Delsarte–Yudin bounds for 58 pure states on ℂP³ with the Gaussian core exp(−3r²)

N = 58 pure states of a system with 4 levels act as classical particles. Unit vectors x and y have the distance r = √(1 − |⟨x,y⟩|²). The energy E sums exp(−3r²) over all 1653 pairs, and E₀ is its minimum.

Bounds are rounded outwards (lower ones down, upper ones up). Gaps come from the printed bounds.

With t = |⟨x,y⟩|², a pair has f(t) = exp(3t − 3). The zonal polynomials of ℂP³ are P₁ = (4t − 1)/3, P₂ = (15t² − 10t + 1)/6, P₃ = (56t³ − 63t² + 18t − 1)/10, P₄ = (210t⁴ − 336t³ + 168t² − 28t + 1)/15, … By the addition theorem, each structure factor S_k = 1 + (1/29) Σ_pairs P_k(t) is a sum of squares. For h = Σ c_k P_k,
E = 1682 c₀ − 29 h(1) + Σ_pairs (f − h) + 29 Σ_(k≥1) c_k S_k,
so E₀ ≥ 1682 c₀ − 29 h(1) if h ≤ f and c₁, c₂, … ≥ 0.

Where should h touch f? The uniform moments are ⟨t^j⟩ = 1/4, 1/10, 1/20, 1/35, … If S₁ to S_m vanished, a particle's 57 partners would have Σ t^j = 58⟨t^j⟩ − 1 = 27/2, 24/5, 19/10, 23/35, … up to j = m. Rule m, the Gauss or Radau quadrature for these sums, puts w partners at each root t of a polynomial. As f's derivatives are nonnegative, its Hermite interpolant there is an h ≤ f. Each has c_k ≥ 0, and proves E₀ ≥ 29 Σ w f. The last column is the rule's own 1 + Σ w P_(m+1)(t), which no real configuration can make negative. All entries are calculated from the unrounded t and w.
m | polynomial | t (w) | f(t) | lower bound | S_(m+1)
1 | 38t − 9 | 9/38 (57) | 0.1013 | 167.4 | −4.0
2 | t(45t − 16) | 0 (19.03), 0.356 (37.97) | 0.04979, 0.1447 | 186.76 | −1.1
3 | 105t² − 50t + 3 | 0.070 (28.71), 0.406 (28.29) | 0.06150, 0.1682 | 189.177 | 1.5
At m = 4, the rule has a root outside (0, 1). Rule 3 has S₅ = 1.7, S₆ = 0.048, S₇ = 1.3, S₈ = 1.2, S₉ = 0.88, and nothing negative up to k = 16, so by duality those degrees add nothing.

For an explicit h of degree 3, round the nodes to 0.1, 0.1, 0.4, 0.4 (doubled where h is tangent). Calculated unrounded and shown to 6 decimals, f's divided differences are
order 0: 0.067206, 0.067206, 0.165299, 0.165299
order 1: 0.201617, 0.326978, 0.495897
order 2: 0.417871, 0.563062
order 3: 0.483971
h = 0.067206 + 0.201617(t − 0.1) + 0.417871(t − 0.1)² + 0.483971(t − 0.1)²(t − 0.4)
= 0.049287 + 0.1616t + 0.127489t² + 0.483971t³
= 0.126634 + 0.340506 P₁ + 0.268782 P₂ + 0.086423 P₃.
Here f − h = (t − 0.1)²(t − 0.4)² f⁽⁴⁾(ξ)/24 ≥ 0, h(1) = 0.82235 and E₀ ≥ 189.15.

The best of 1000 numerical descents has, numerically, 39 kinds of site, with t from 6×10⁻⁶ to 0.519. Its verified energy gives 189.177 ≤ E₀ ≤ 189.393. Random positions average 211.88, so the correlation energy (the amount that the upper bound saves) is 22.49. Relative to the correlation energy, the gap is 98% at degree 1, 12% at 2 and 0.96% at 3.

Of the remaining gap of 0.216, Σ (f − h) supplies 89.7% (all shares are uncertified, and from unrounded values). Here the trial's pairs are assigned to the relaxed optimum's nearest shell in t:
r | partners, relaxed | partners, trial | share of gap
0.771 | 28.3 | 28.28 | 49.5%
0.964 | 28.7 | 28.72 | 40.2%
The S_k supply 10.3%. Forbidding P_k at degree 3 adds the last column to the relative gap. A 0 means zero within the solvers' tolerance.
k | c_k | relaxed S_k | trial S_k | share of gap | loss
1 | 0.340 | 0 | 1.1×10⁻⁵ | under 0.1% | 408%
2 | 0.268 | 0 | 0.00075 | 2.7% | 96%
3 | 0.0838 | 0 | 0.0067 | 7.6% | 11%

No slack term can exceed the gap, so a ground state has S₁ ≤ 0.216/(29c₁) ≤ 0.022.